Temple's bound for H₅⁴⁺ as a piece of the body-centred cubic lattice

Nuclei 1–5, each of charge 1, are fixed at (0,2,1), (1,1,0), (2,0,1), (2,2,1) and (3,3,2), in units of 3/√3. An electron in ℝ³, at distances r₁, …, r₅ from them, has H = −½Δ − 1/r₁ − … − 1/r₅ in atomic units. We enclose its ground energy E from a trial function's mean ⟨H⟩ and variance σ².

Bounds are rounded outwards (lower ones down, upper ones up), and gaps come from the printed numbers. Each basis's ⟨H⟩ and Eckart's numerator are rounded up, and ρ and Eckart's denominator down.

The point group Cs makes the sites within {1,3} equivalent. The distances, which the sums use unrounded, are
site | to 1 | to 2 | to 3 | to 4 | to 5 | others' charge/distance, summed | ⟨H⟩ in its 1s orbital
1 | 0 | 3 | 4.90 | 3.46 | 5.74 | 1.00 | −1.50
2 | 3 | 0 | 3 | 3 | 6 | 1.17 | −1.66
4 | 3.46 | 3 | 3.46 | 0 | 3 | 1.24 | −1.73
5 | 5.74 | 6 | 5.74 | 3 | 0 | 0.848 | −1.34

The ground state has no node, so the group leaves it unchanged, and all trial functions below are invariant too. If ρ is at most the next level of that symmetry, then ⟨(H−E)(H−ρ)⟩ ≥ 0, so E ≥ ⟨H⟩ − σ²/(ρ − ⟨H⟩) once ⟨H⟩ < ρ. Birman–Schwinger with N Sturmian shells on each of the 5 sites and a bounded tail certifies these floors under the first three such levels:
N | lowest | second | third | time
2 | −2.75 | −2.73 | −2.72 | 20 ms
4 | −1.94 | −1.77 | −1.67 | 30 ms
6 | −1.86 | −1.64 | −1.46 | 60 ms
8 | −1.85 | −1.61 | −1.42 | 0.2 s
11 | −1.839 | −1.597 | −1.394 | 2.2 s
So take ρ = −1.6.

As a first trial function u, add up
3e^(−0.8rᵢ²) for i = 1,3;
e^(−0.1r₂²) + 7e^(−0.8r₂²);
3e^(−0.1r₄²) + 10e^(−0.8r₄²);
−e^(−0.1r₅²) + e^(−0.8r₅²).
With T = −½Δ and V = T − H, normalized u has ⟨T⟩ = 0.415, ⟨V⟩ = 2.162, ‖Tu‖² = 0.634, 2⟨Tu,Vu⟩ = 2.636 and ⟨V²⟩ = 5.452. So ⟨H⟩ is in [−1.747, −1.746] and σ² = ‖Hu‖² − ⟨H⟩² ≈ 0.634 − 2.636 + 5.452 − 3.050, from unrounded integrals, is at most 0.400, which gives E ≥ −1.747 − 0.400/0.146 ≥ −4.49.

Now give each site Gaussians with exponents 0.02×2.5ʲ, j = 0–31 for s, 1–10 for p, 1–6 for d and 2–4 for f, and keep their combinations of that symmetry; the interval integrals take 6.9 s. Temple uses the Ritz vector, and Lehmann's bound is Temple's maximized over the basis, which grows in j or in angular momentum, whichever gives the smaller σ². The split is the percentage of σ² within 0.12 of a site, from 0.12 to 1.2, and beyond 1.2 (uncertified).
basis | size | ⟨H⟩ | σ² ≤ | split | Temple | Lehmann | its gap/(−E)
s, j≤3 | 16 | −1.758 | 0.293 | 33/52/15 | −3.62 | −3.47 | 93%
s, j≤6 | 28 | −1.807 | 0.224 | 75/17/8 | −2.89 | −2.71 | 49%
s, j≤10 | 44 | −1.809 | 0.0696 | 58/15/27 | −2.15 | −2.11 | 16%
s, j≤15 | 64 | −1.809 | 0.0336 | 14/30/56 | −1.97 | −1.93 | 6.6%
sp, j≤15 | 154 | −1.8330 | 0.00686 | 57/11/32 | −1.863 | −1.861 | 1.5%
sp, j≤20 | 174 | −1.8330 | 0.00348 | 15/21/64 | −1.848 | −1.847 | 0.76%
spd, j≤20 | 258 | −1.83425 | 0.000568 | 70/8/22 | −1.8367 | −1.8366 | 0.13%
spd, j≤25 | 278 | −1.834258 | 0.000214 | 21/21/58 | −1.83518 | −1.83504 | 0.043%
spdf, j≤25 | 335 | −1.834291 | 7.65×10⁻⁵ | 57/18/25 | −1.83462 | −1.83456 | 0.015%
spdf, j≤31 | 359 | −1.834291 | 3.88×10⁻⁵ | 14/36/50 | −1.83446 | −1.83440 | 0.0059%
In the last row Temple's bound is 3.88×10⁻⁵/0.234 ≈ 0.00017 under ⟨H⟩, and beats the Sturmian floor −1.839.

Raising the top exponent from 4.9 to 191 divides σ² by 3.2 and lifts Temple's bound by 0.74, while the unrounded ⟨H⟩ moves by 0.002. A missing cusp costs variance in proportion to (charge × ψ)² at the site. The best ψ has |ψ| = 0.14 at {1,3}, |ψ| = 0.32 at {2}, |ψ| = 0.40 at {4} and |ψ| = 0.045 at {5}, which, counting every site, predicts shares of 13%, 34%, 53% and <1% (rounded to total 100%); within 0.12 of the sites, the row s, j≤6 has 11%, 31%, 57% and 1%.

Leaving out some of the 359 functions moves the two unrounded bounds as follows:
left out | ⟨H⟩ rises by | Lehmann falls by
j>10 | 7.3×10⁻⁶ | 0.14
exponents up to 0.05 | 2.8×10⁻⁷ | 4.8×10⁻⁶
p | 0.0025 | 0.019
d | 0.00088 | 0.0082
f | 3.3×10⁻⁵ | 0.00048
those on {1,3} | 0.0090 | 0.013
those on {2} | 0.017 | 0.012
those on {4} | 0.029 | 0.019
those on {5} | 0.00042 | 0.00078

The second level's floor from N = 2, −2.73, is under E itself and can't serve as ρ. With ρ = −1.77 from N = 4, Temple's last gap would be 0.00060 in place of 0.00017. Lehmann's method with two levels under ρ = −1.4 gives E ≥ −1.83435. Its floor for the second level of this symmetry, with the second Ritz value, puts that level in [−1.589803, −1.589706], which is [0.24448, 0.24465] above E. By Eckart's inequality, at most (⟨H⟩ − E)/(ρ − E) ≤ 5.9×10⁻⁵/0.234 ≤ 0.00026 of the last Ritz vector's squared norm lies outside the true state. Altogether −1.83435 ≤ E ≤ −1.834291.